Interstitial ordering on the pyrochlore lattice, with a hard core, V₂ and V₃′

The infinite pyrochlore lattice has sites (0,0,0), (1,1,0), (1,0,1), (0,1,1), repeated with periods (2,2,0), (2,0,2) and (0,2,2), with metric R² = x² + y² + z². Each site has an occupation n = 0 or 1, and H = Σ V nᵢnⱼ, counting each pair once, with couplings labelled by symmetry class. No two particles may form a pair of class 1. The particles model guest atoms in the octahedral sites of a spinel framework, ignoring any lower symmetry of the host.

class | R² | example | pairs per site
1 | 2 | (0,0,0) to (1,1,0) | 3
2 | 6 | (0,0,0) to (2,−1,1) | 6
3′ | 8 | (0,0,0) to (2,2,0), a site at its midpoint | 3

Bound the least energy per site E₀ at each filling θ from 0 to close packing, for (V₂, V₃′) = (6, 1).

With spatial averages θ = ⟨n⟩ and P = ⟨nᵢnⱼ⟩, the energy per site is E = 6V₂P₂ + 3V₃′P₃′. An inequality that holds in every state of a small cluster can be averaged over all the cluster's symmetry images. That makes it a linear constraint on these moments in any configuration, periodic or not. Below, a, b, c, … are the values on a cluster's sites, in order, and brackets give the classes of their pairs. Coexisting domains of two structures attain the chord between their points (θ, E). Kanamori's method proves a chord to be E₀ by writing E minus the chord as a sum of nonnegative terms.

For (6, 1), E = 36P₂ + 3P₃′. A search of periodic cells suggests these structures, with moments (θ, P₂, P₃′):
I: the empty lattice; (0, 0, 0); E = 0
II: particles only at (2,0,−2), (−1,4,−1), (0,0,0), (3,3,0), (1,−4,1), (3,−2,1), (5,0,1), (−2,0,2), (1,−2,3), (3,0,3), (5,2,3), (0,3,3), (1,0,5), (3,2,5), with periods (6,6,0), (6,0,6), (0,6,6) (108-site cell); (7/54, 0, 0); E = 0
III: particles only at (5,1,0), (3,3,0), (1,5,0), (3,−2,1), (0,1,1), with periods (2,0,2), (2,6,−4), (−2,6,4) (36-site cell); (5/36, 0, 1/108); E = 1/36
IV: particles only where 3y + z ≡ 1 mod 6 (12-site cell); (1/6, 0, 1/18); E = 1/6
V: particles only where x + y + z ≡ 0 mod 4 (4-site cell); (1/4, 0, 1/4); E = 3/4

Chord I–II is exact, as E = 36P₂ + 3P₃′ ≥ 0.
On a cluster of 19 sites, optimized weights (not listed), checked on all 2,099 allowed states, give L₁ = 7 − 53θ + 118P₂ + 45P₃′ ≥ 0.
Chord II–III is not proved: E − (3θ − 21/53) = (3/53)L₁ + (1554/53)P₂ + (24/53)P₃′ ≥ 0 falls 7/954 short, at moments (7/53, 0, 0) for which no structure was found.
On the 7-site cluster a (2,1,−1), b (1,2,−1), c (0,0,0), d (1,1,0), e (2,2,0), f (1,0,1), g (0,1,1) [ab, ad, ae, bd, be, cd, cf, cg, de, df, dg, fg excluded; ac, af, bc, bg, ef, eg in class 2; ag, bf, ce in 3′], the integer N = a+b+c+d+e+f+g has ⟨N⟩ = 7θ and ⟨N²⟩ = 7θ + 12P₂ + 6P₃′, so (N−1)(N−2) ≥ 0 gives L₂ = 1 − 7θ + 6P₂ + 3P₃′ ≥ 0.
Chord III–IV is not proved: E − (5θ − 9/13) = (1/26)L₁ + (11/26)L₂ + (376/13)P₂ ≥ 0 falls 1/39 short, at moments (2/13, 0, 1/39) for which no structure was found.
Chord IV–V is exact, as E − (7θ − 1) = L₂ + 30P₂ ≥ 0.
On the tetrahedron a (0,0,0), b (2,2,0), c (1,0,1), d (0,1,1) [ac, ad, cd excluded; bc, bd in 2; ab in 3′], N = a−b+c+d has ⟨N⟩ = 2θ and ⟨N²⟩ = 4θ − 4P₂ − 2P₃′, so N(N−1) ≥ 0 gives L₃ = θ − 2P₂ − P₃′ ≥ 0.
Also 1/4 − θ = (1/4)L₂ + (3/4)L₃, so V is close-packed.

A linear program at fixed θ also bounds E₀, starting from the range that the one-site moment leaves each term alone (Fréchet's inequalities). The table gives its bound at the θ of II, III, IV and V as larger clusters are admitted, and the worst gap there, relative to |E| = 3/4 of V.

θ | 7/54 | 5/36 | 1/6 | 1/4 | gap
each term alone (Fréchet) | 0 | 0 | 0 | 0 | 100%
plus L on ≤ 4 sites | 0 | 0 | 0 | 0 | 100%
plus L on ≤ 7 sites | 0 | 0 | 1/6 | 3/4 | 3.7%
plus L on ≤ 19 sites | 0 | 13/540 | 1/6 | 3/4 | 0.49%

The searches whose results were kept took 1 s.